Sums of squares for a spin-½ chain with XX, XZ, ZX and Z terms

Each site n ∈ ℤ has a spin ½, with Pauli matrices Xₙ, Yₙ, Zₙ, and

H = Σₙ [XₙXₙ₊₁ − XₙZₙ₊₁ − ZₙXₙ₊₁ + 0.5 Zₙ].

Bound the ground-state energy per site, e, by writing H as a constant plus squares.

Bounds are rounded outwards (lower ones down, upper ones up). Gaps come from the printed numbers, unless stated otherwise.

Term by term, e ≥ −3.5. Anticommuting terms do better, with a term shared among its translates where that helps: (X₁X₂ − X₁Z₂ + 0.5Z₁)² = 2.25 and (−0.5Z₁X₂ − 0.5Z₂X₃)² = 0.5, so e ≥ −1.5 − √0.5 ≥ −2.208.

A square A†A has a nonnegative mean, and a Pauli string's lies in [−1, 1]. Write ≃ for equality once summed over translates.
A = 5 + 2Z₂ + 2X₁X₂ − 4Z₁X₂ has A†A = 49 + 20Z₂ + 20X₁X₂ − 40Z₁X₂ ≃ 49 + 20Z₁ + 20X₁X₂ − 40Z₁X₂.
B = 2 − X₁Z₂ + X₂X₃ − X₂Z₃ has B†B = 7 − 4X₁Z₂ + 4X₂X₃ − 4X₂Z₃ ≃ 7 + 4X₁X₂ − 8X₁Z₂.
The summand of H is then ≃ 0.025 A†A + 0.125 B†B − 2.1, so e ≥ −2.1.

A better choice:
C = 10 + X₂ + 3Z₂ + 5X₁X₂ − 6Z₁X₂ − 6Z₂X₃ has C†C = 207 + 10X₁ − 12Z₁ + 20X₂ + 60Z₂ − 36X₃ + 100X₁X₂ − 120Z₁X₂ − 120Z₂X₃ ≃ 207 − 6X₁ + 48Z₁ + 100X₁X₂ − 240Z₁X₂.
D = 10 + 2Z₂ − 5X₁Z₂ + 6X₂X₃ − 6X₂Z₃ − 2X₁X₂Z₃ + 2X₂X₃Z₄ has D†D = 209 + 4X₁ + 40Z₂ + 24Z₄ − 100X₁Z₂ + 120X₂X₃ − 120X₂Z₃ − 40X₁X₂Z₃ + 40X₂X₃Z₄ ≃ 209 + 4X₁ + 64Z₁ + 120X₁X₂ − 220X₁Z₂.
The summand of H is then ≃ 0.00417 C†C + 0.00455 D†D − 1.81414 + 0.00682 X₁ + 0.00864 Z₁ + 0.037 X₁X₂ + 0.001 X₁Z₂ + 0.0008 Z₁X₂, so e ≥ −1.8684, after subtracting the sizes of the leftover strings.

Matrix-product states of bond dimension χ give e ≤ −1.734 (χ = 2) and −1.735 (χ = 4 to 32). From its unrounded means, the best has ⟨C†C⟩ = 14.03 and ⟨D†D⟩ = 9.5. With their weights these contribute 0.059 + 0.043 = 0.102 to its excess of about 0.133 over −1.8684, and the leftover strings the rest. The best product state found has −1.6636, which puts the correlation energy at about 0.0714. Gaps to −1.735 below are fractions of that.

A semidefinite program finds the best squares built from all strings, of limited length, in a window of sites, with leftover terms of H bounded by their size:

most factors | most sites spanned | window | strings | e ≥ | gap | time
1 | 1 | 4 | 13 | −2.277 | 759% | 0.02 s
1 | 1 | 12 | 37 | −2.275 | 756% | 0.03 s
2 | 2 | 4 | 40 | −1.806 | 99% | 0.03 s
2 | 2 | 10 | 112 | −1.763 | 39% | 0.5 s
2 | 3 | 6 | 100 | −1.762 | 38% | 0.3 s
3 | 3 | 4 | 112 | −1.806 | 99% | 0.2 s
3 | 3 | 6 | 208 | −1.759 | 34% | 3 s
2 | 3 | 10 | 184 | −1.752 | 24% | 3 s

So −1.752 ≤ e ≤ −1.735. The lower bound comes from the row (2, 3, 10), by a separate certificate that is not printed. The row (2, 3, 6) falls from −1.762 to −1.764 when the squares may not use XₙXₙ₊₂ anywhere, −1.764 without XₙXₙ₊₁, −1.764 without Yₙ, −1.763 without Xₙ, −1.763 without Zₙ, −1.763 without ZₙXₙ₊₁ and −1.763 without XₙZₙ₊₁. Dropping the identity alone widens its unrounded gap by under 1%. Other strings, which it uses no more than these, were not tested.

uncertified mean | best row's optimum | trial state
XₙXₙ₊₁ | −0.558 | −0.580
XₙZₙ₊₁ | 0.533 | 0.518
ZₙXₙ₊₁ | 0.533 | 0.518
Zₙ | −0.255 | −0.240
Xₙ | −0.152 | −0.143